Exactly solvable pieces for the SU(4) Heisenberg model on the plaquette square lattice, J = (2/3, 1)

SU(4) spins, each with four colours, sit on the infinite plaquette square lattice. Its 2D cell has four sites (A1 to A4), and A2(0,−1) is A2 shifted by (0,−1) cells. Each cell's eight bonds form two symmetry classes:
class 1, J₁ = 2/3: A1–A2, A1–A4, A2–A3, A3–A4 (making squares)
class 2, J₂ = 1: A1–A2(0,−1), A1–A4(−1,0), A2–A3(−1,0), A3–A4(0,1) (making squares)
H = Σ J Pᵢⱼ counts each bond once, and Pᵢⱼ swaps two sites' colours. Bound the ground-state energy per site, e.

Decimal bounds are rounded outwards (lower ones down, upper ones up). Gaps and percentages come from the printed numbers.

Let pₖ be the mean of ⟨P⟩ over class k. The classes have 1 and 1 bonds per site, so e = (2/3)p₁ + p₂. An operator inequality on a small piece, averaged over its symmetry copies, constrains p₁ and p₂ in any state. Minimizing e under such constraints gives a lower bound. A piece's sites are numbered as listed. The sum C of all swaps within a set equals Σ (column − row) over the boxes of its Young diagram, which has at most four rows, and subsets' diagrams combine by the Littlewood–Richardson rule. Diagrams are given by row lengths, in the order of the C terms.

Single bonds allow −1 ≤ p₁, p₂ ≤ 1, so e ≥ −5/3, with the optimum p = (−1, −1).

Stars.
(a) On the four-arm star {A1, A2, A4, A2(0,−1), A4(−1,0)}, P₁₂+P₁₃+P₁₄+P₁₅ = C(1…5) − C(2…5) has minimum −3, at [2,1³] [2,1,1] (C = −5, −2), and next −2, for example at [2,2,1] [2,2] (C = −2, 0). Its bonds 1–2, 1–3 (class 1) and 1–4, 1–5 (class 2) give 2p₁ + 2p₂ ≥ −3, which the last optimum's −4 violates.
By p₂ ≥ −1 and (a), e = (1/3)p₂ + (1/3)(2p₁ + 2p₂) ≥ −1/3 − 1 = −4/3, now at p = (−1/2, −1).

Complete multipartite pieces gain nothing, as p = (−1/2, −1) still satisfies all 3 inequalities kept for these pieces, which aren't listed here.

Trial states give upper bounds.
A group of n sites, antisymmetrized in n colours, has P = −1 inside. Between groups of n and m sites with s colours in common, ⟨P⟩ = s/(nm).
Colour {A1, A2(0,−1)} with 1,2, {A2, A1(0,1)} with 3,4, {A3, A4(0,1)} with 1,2 and {A4, A3(0,−1)} with 3,4, and repeat by (1,0) and (0,2). Then p₁ = 0 and p₂ = (4 × (−1) + 4 × 0)/8 = −1/2, so e ≤ −1/2 = −0.5.
Colour {A1, A2(0,−1), A4(−1,0), A3(−1,−1)} with 1,2,3,4, and repeat in every cell. Then p₁ = 1/4 and p₂ = −1, so e ≤ −5/6 < −0.8333.
Random colours have e = 5/12, and the second state gains 5/4 on that.

Each row keeps the pieces above it, except in the last column. Gaps run from the exact fractions above to the −5/6 of the second state, relative to that gain.
pieces added | inequalities kept for these pieces (the strongest for each left side) | e ≥ | gap | e ≥ from these and single bonds
single bonds | 4 | −1.6667 | 67% | −1.6667
stars | 5 | −1.3334 | 40% | −1.3334
complete multipartite pieces | 3 | −1.3334 | 40% | −1.6667
Of the inequalities kept in all rows together, seven aren't printed above, as no bound in the table needs them.

So −1.3334 ≤ e ≤ −0.8333. The second state leaves slack 0 in p₂ ≥ −1 and 3/2 in (a). Multiplied by 1/3 and 1/3, that is 0% and 100% of the gap of 1/2. With e ≤ −5/6, the inequalities above force p₁ ≤ 0.250; p₂ ≤ −0.166. Separable pairs have p₂ ≥ 0, so there are entangled bonds in class 2.

Varying J₁ alone needs no new inequality. The bound is then a broken line:
J₁ | optimal p | e ≥
0 to 1 | (−1/2, −1) | −1 − (1/2)J₁
1 to 2 | (−1, −1/2) | −1/2 − J₁